The transverse-field Ising model on a 14-site fragment of the square lattice, at Γ = 4

With Pauli matrices on 14 sites, H = C − Γ Σ Xᵢ and C = Σ J ZᵢZⱼ over 17 bonds:
J = 2 on 1–4, 4–5, 10–11, 11–14
J = 1 on 1–2, 2–5, 3–8, 6–7, 7–12, 8–9, 10–13, 13–14
J = −1 on 3–4, 4–9, 6–11, 7–8, 11–12
Bound the lowest energy E₀.

Bounds are rounded outwards (lower ones down, upper ones up), and the values g(b) are rounded down before they are summed. Errors come from the printed bounds.

C is least, −21, in 2 configurations, such as {2,3,4,6,9,11,12,13} down. So −21 − 14×4 = −77 ≤ E₀ ≤ −56, the energy with every X = 1. Give each site half of its bonds' energy, of size at most ½Σ|J|. Xᵢ anticommutes with that, so E₀ ≥ −6×√(4² + 1²) − 6×√(4² + 1.5²) − 2×√(4² + 3²) ≥ −60.371.

No off-diagonal element is positive, so E₀ ≥ min Hψ/ψ over configurations, for any ψ > 0 (Barta). Take ψ = r^(C/2) with r = 0.8865. If flipping site i raises C by 2bᵢ, then Hψ/ψ = Σ g(bᵢ) with g(b) = −b/2 − 4×0.8865ᵇ, which is at least −4.942 at b = 6, −4.471 at 4, −4.287 at 3, −4.144 at 2, −4.046 at 1, −4 at 0, −4.013 at −1, −4.09 at −2, −4.242 at −3, −4.477 at −4, −5.242 at −6. The worst configuration at 8 of the 22 values of C:
C | configurations | down spins of the worst | Hψ/ψ
−21 | 2 | {2,3,4,6,9,11,12,13} | 2g(6) + 6g(3) + 6g(2) ≥ −60.47
−19 | 2 | {1,5,6,8,11,12,13} | 2g(6) + 4g(3) + 6g(2) + 2g(1) ≥ −59.988
−17 | 28 | {2,3,4,6,9,11,12} | 2g(6) + 4g(3) + 5g(2) + 2g(1) + g(−2) ≥ −59.934
−7 | 1104 | {1,5,6,8,12,13} | g(6) + 2g(3) + 4g(2) + 2g(1) + 2g(0) + 2g(−1) + g(−6) ≥ −59.452
−5 | 1580 | {2,3,4,6,9,12} | g(6) + 4g(3) + 3g(2) + 2g(0) + g(−2) + 2g(−3) + g(−6) ≥ −60.338
1 | 2680 | {2,3,4,6,7,9,12} | g(6) + 2g(3) + 3g(2) + g(1) + 3g(−2) + 3g(−3) + g(−6) ≥ −60.232
7 | 1104 | {2,3,6,9,12} | 2g(3) + g(2) + 4g(0) + 2g(−1) + g(−2) + 2g(−3) + 2g(−6) ≥ −59.802
21 | 2 | {1,2,4,5,6,7,12} | 6g(−2) + 6g(−3) + 2g(−6) ≥ −60.476
The other 14 values of C give at least −60.244, so Barta's bound is E₀ ≥ −60.476.

The eigenvector certifies −57.88830 ≤ E₀ ≤ −57.88829. It has mean X ≈ 0.96, and weight ≈ 0.0020 on the 2 minima of C. Optimized Barta and Rayleigh bounds, with sizes counted after symmetry, and errors from that upper end relative to the 1.88829 that it gains below −56:
  log ψ ∝ C (1 parameter): −60.467 (137%) and −57.855 (1.8%)
  a weight per bond (5 parameters): −60.264 (126%) and −57.856 (1.7%)
  + ZᵢZⱼ at distance 2 (11 parameters, 0.3 s): −58.222 (18%) and −57.88749 (0.042%)
  + all ZᵢZⱼ (27 parameters, 0.6 s): −58.029 (7.5%) and −57.88807 (0.012%)
  + any function of each bᵢ (31 parameters, 1 s): −57.935 (2.5%) and −57.88824 (<0.01%)
Minimizing ⟨H⟩ subject only to ⟨O†O⟩ ≥ 0 needs no enumeration. It gives −57.942 (2.8%; 86 moments) with O spanned by 1 and single Paulis, −57.942 (2.8%; 144 moments) with bond ZZ too and −57.88900 (0.038%; 672 moments, 1 s) with all bond strings.

The two simple lower bounds at other fields, each retuned:
Γ | anticommutation ≥ | r | Barta ≥ | E₀ ≤
0.25 | −21.33 | 0.534 | −21.67 | −21.16
1 | −25.63 | 0.701 | −26.26 | −23.66
3 | −47.59 | 0.8551 | −47.77 | −44.59
10 | −141.86 | 0.9515 | −141.88 | −140.72